The two lowest ³D° levels of C⁴⁺, with all forces screened at κ = 0.2

Two electrons move in continuous space around a fixed nucleus of charge 6. In atomic units,
H = p₁²/2 + p₂²/2 − 6exp(−0.2r₁)/r₁ − 6exp(−0.2r₂)/r₂ + exp(−0.2r₁₂)/r₁₂.
The ³D° sector has L = 2, odd parity and antisymmetry in the positions of 1 and 2. It has no s orbitals, so its continuum starts at E∞, the screened 2p energy of C⁵⁺. Enclose its lowest levels E₁ ≤ E₂, relative to the binding energies Bₖ = E∞ − Eₖ, taking the bound on E₃ from a homotopy.

Bounds and the final ranges are rounded outwards (lower ends down, upper ends up), but Ritz values along the path to the nearest. Gaps, shortfalls and margins come from the printed numbers, unless stated otherwise.

The start. Dropping exp(−0.2r₁₂)/r₁₂ leaves H(0), two electrons in −6exp(−0.2r)/r. Counting nodes in interval arithmetic gives −3.394217240 ≤ E∞ ≤ −3.394217239. Every other orbital with l ≥ 1 lies above −1.1, and twice that exceeds E∞, so below E∞ one electron stays in 2p. Screening raises a level by between 0 and 1.2:
orbital | Coulomb | screened ≥ | Coulomb + 1.2
3d | −2.00000 | −0.98887 | −0.80000
4d | −1.12500 | −0.27123 | 0.07500
5d | −0.72000 | −0.03818 | 0.48000
There is no 6d level below −0.004.
Adding E∞, the lowest ³D° levels of H(0) are at least −4.3831 (2p3d), −3.6655 (2p4d), −3.4324 (2p5d) and −3.3983 (all the rest).

The homotopy. H(t) = H(0) + t exp(−0.2r₁₂)/r₁₂ increases with t, so a lower bound on a level holds for all later t. Each step picks a t at which level j is still under the known bound ρ on level j + 1, and bounds level j by Temple's inequality, Eⱼ ≥ ⟨H⟩ − σ²/(ρ − ⟨H⟩), for a function of 120 terms with variance σ². It starts from H(0)'s level 4, and rounds each bound down:
t | known | ⟨H(t)⟩ | σ² | new
0.82 | E₄ ≥ −3.3983 | −3.39939 | 1.23e-6 | E₃ ≥ −3.4006
So the index falls from 4 to 3, and that level's Ritz value at t = 1 is −3.3952.

The lowest Ritz values along the path, in the homotopy's space of 120 terms:
t | E₁ | E₂ | E₃
0 | −4.3831 | −3.6654 | −3.4324
0.25 | −4.2771 | −3.6242 | −3.4200
0.5 | −4.1767 | −3.5861 | −3.4096
0.75 | −4.0820 | −3.5511 | −3.4013
1 | −3.9928 | −3.5194 | −3.3952

Temple and Lehmann. Take the bound on E₃ as ρ = −3.4006. No level lies between E₂ and ρ, so (H − E₂)(H + 3.4006) ≥ 0. Any ψ with ⟨H⟩ < −3.4006 and variance σ² then gives E₂ ≥ ⟨H⟩ − σ²/(−3.4006 − ⟨H⟩). Temple's bound uses the second Rayleigh–Ritz function, and Lehmann's the function that maximizes the right-hand side, among
ψ = [Aw₂P(Ω) + Aw₁P(Ω − 2)] exp(−3r₁ − 1.2r₂) + Aw₂P(Ω − 2) exp(−4.5r₁ − 4.5r₂) − (1 ↔ 2),
where wⱼ = xⱼ + iyⱼ, A = w₁z₂ − z₁w₂, and each P(n) is any polynomial of degree n in r₁, r₂, r₁₂ (absent for n < 0). The table gives the Ritz upper bound, that function's variance, the two lower bounds, and the gap from Lehmann to Ritz.
Ω | terms | Ritz | σ² | Temple | Lehmann | gap/B₂ | seconds
1 | 4 | −3.50 | 0.0145 | −3.65 | −3.64 | 1.1 | 0.1
2 | 12 | −3.513 | 0.0105 | −3.607 | −3.565 | 0.42 | 0.4
3 | 28 | −3.5188 | 0.00158 | −3.533 | −3.5251 | 0.050 | 0.9
4 | 55 | −3.51927 | 3.44e-4 | −3.5222 | −3.52014 | 0.0070 | 2
5 | 96 | −3.519348 | 5.12e-5 | −3.51978 | −3.519441 | 7.4e-4 | 3
6 | 154 | −3.5193562 | 5.94e-6 | −3.519407 | −3.5193636 | 5.9e-5 | 5
Interval arithmetic certifies −3.5193636 ≤ E₂ ≤ −3.5193562, and the upper bound gives the scale B₂ ≈ 0.1251.

A certificate of 9 terms:
ψ = (1 − 0.62r₂ + 0.091r₁₂ + 0.14r₂² + 0.021r₁² − 0.045r₂r₁₂ − 0.017r₂³ − 0.0086r₁²r₂ + 0.0024r₂r₁₂²) Aw₂ exp(−3r₁ − 1.2r₂) − (1 ↔ 2)
has ⟨H⟩ ≈ −3.5184 and σ² ≈ 0.00250. Subtracting 0.00250/0.1178 gives E₂ ≥ −3.540, which is 0.17 B₂ short of the upper bound. Refitting without each term in turn, with unrounded coefficients, multiplies the shortfall by 9.0, 5.7, 2.2, 3.0, 1.3, 1.8, 3.4, 1.6, 1.4.

What mattered for E₂. With the space at Ω = 5 restricted in one way at a time, the unrounded bounds lie this far from the unrounded Ritz value at Ω = 6, in units of B₂:
restriction | terms | Ritz above | Lehmann below
full space | 96 | 6.2e-5 | 6.7e-4
without exp(−4.5r₁ − 4.5r₂) | 76 | 1.6e-4 | 0.0048
no r₁₂ in P | 41 | 0.0055 | 0.22
even powers of r₁₂ in P | 60 | 8.2e-4 | 0.095
P linear in r₁₂ | 68 | 1.1e-4 | 0.0083
P quadratic in r₁₂ | 84 | 6.3e-5 | 9.6e-4
only the factor Aw₂ | 76 | 6.7e-5 | 0.0010

Level 1. The lower bound on E₂, rounded down, now serves as ρ = −3.52, with
ψ = [Aw₂P(Ω) + Aw₁P(Ω − 2)] exp(−3r₁ − 2.2r₂) + Aw₂P(Ω − 2) exp(−4.5r₁ − 4.5r₂) − (1 ↔ 2).
Ω | terms | Ritz | σ² | Temple | Lehmann | gap/B₁ | seconds
0 | 1 | −3.83 | 0.286 | −4.76 | −4.76 | 1.6 | 0.07
1 | 4 | −3.969 | 0.0584 | −4.10 | −4.034 | 0.11 | 0.1
2 | 12 | −3.9905 | 0.0103 | −4.013 | −3.9948 | 0.0072 | 0.5
3 | 28 | −3.99265 | 0.00133 | −3.9955 | −3.99301 | 6.0e-4 | 0.8
4 | 55 | −3.992826 | 1.15e-4 | −3.99307 | −3.992852 | 4.3e-5 | 2
5 | 96 | −3.9928369 | 8.61e-6 | −3.992856 | −3.9928389 | 3.3e-6 | 3
6 | 154 | −3.99283758 | 5.79e-7 | −3.9928389 | −3.99283773 | 2.5e-7 | 6
At Ω = 2, by the unrounded values, Lehmann gives up about 0.0036 in ⟨H⟩ to cut σ² from 0.0103 to 0.00361. So −3.99283773 ≤ E₁ ≤ −3.99283758, and the upper bound gives the scale B₁ ≈ 0.5986.

A certificate of 8 terms:
ψ = (1 + 0.46r₂ + 0.19r₁₂ − 0.086r₁r₂ + 0.088r₁r₁₂ − 0.021r₁₂² + 0.099r₂³ + 0.024r₁²r₂) Aw₂ exp(−3r₁ − 2.2r₂) − (1 ↔ 2)
has ⟨H⟩ ≈ −3.99168 and σ² ≈ 0.00116. Subtracting 0.00116/0.47168 gives E₁ ≥ −3.9942, which is 0.0023 B₁ short of the upper bound. Refitted without each term in turn, the shortfall grows by factors of 99, 16, 5.6, 2.8, 3.4, 1.7, 25, 1.6.

Where the slack in E₁ is. By quadrature, each range of the larger distance holds these shares of the Ritz function's probability and variance:
max(r₁, r₂) | probability at Ω = 5 | σ² at Ω = 2 | σ² at Ω = 5
below 0.3 | < 0.1% | 6.1% | 25.4%
0.3 to 0.9 | 1.8% | 49.5% | 28.1%
0.9 to 2 | 43.5% | 20.7% | 20.7%
2 to 6 | 54.6% | 23.4% | 20.3%
above 6 | 0.1% | 0.3% | 5.5%

What the starting level buys:
start at t = 0 | steps in t | E₃ ≥ | margin over E₂'s upper bound, in B₂
E₃ ≥ −3.4324 | none | −3.4324 | 0.70
E₄ ≥ −3.3983 | 0.82 | −3.4006 | 0.95

What follows. One unit of energy is about 27.211 eV, and the approximate values come from the lower ends. The last 2 columns show how far each lower bound falls short of the best upper one, divided by that level's scale.
k | Bₖ | ≈ Bₖ in eV | H(0) | Lehmann
1 | 0.59862034 to 0.59862050 | 16.3 | 0.65 | 2.5e-7
2 | 0.1251389 to 0.1251464 | 3.41 | 1.2 | 5.9e-5
The third ³D° level is bound by at most 0.0064.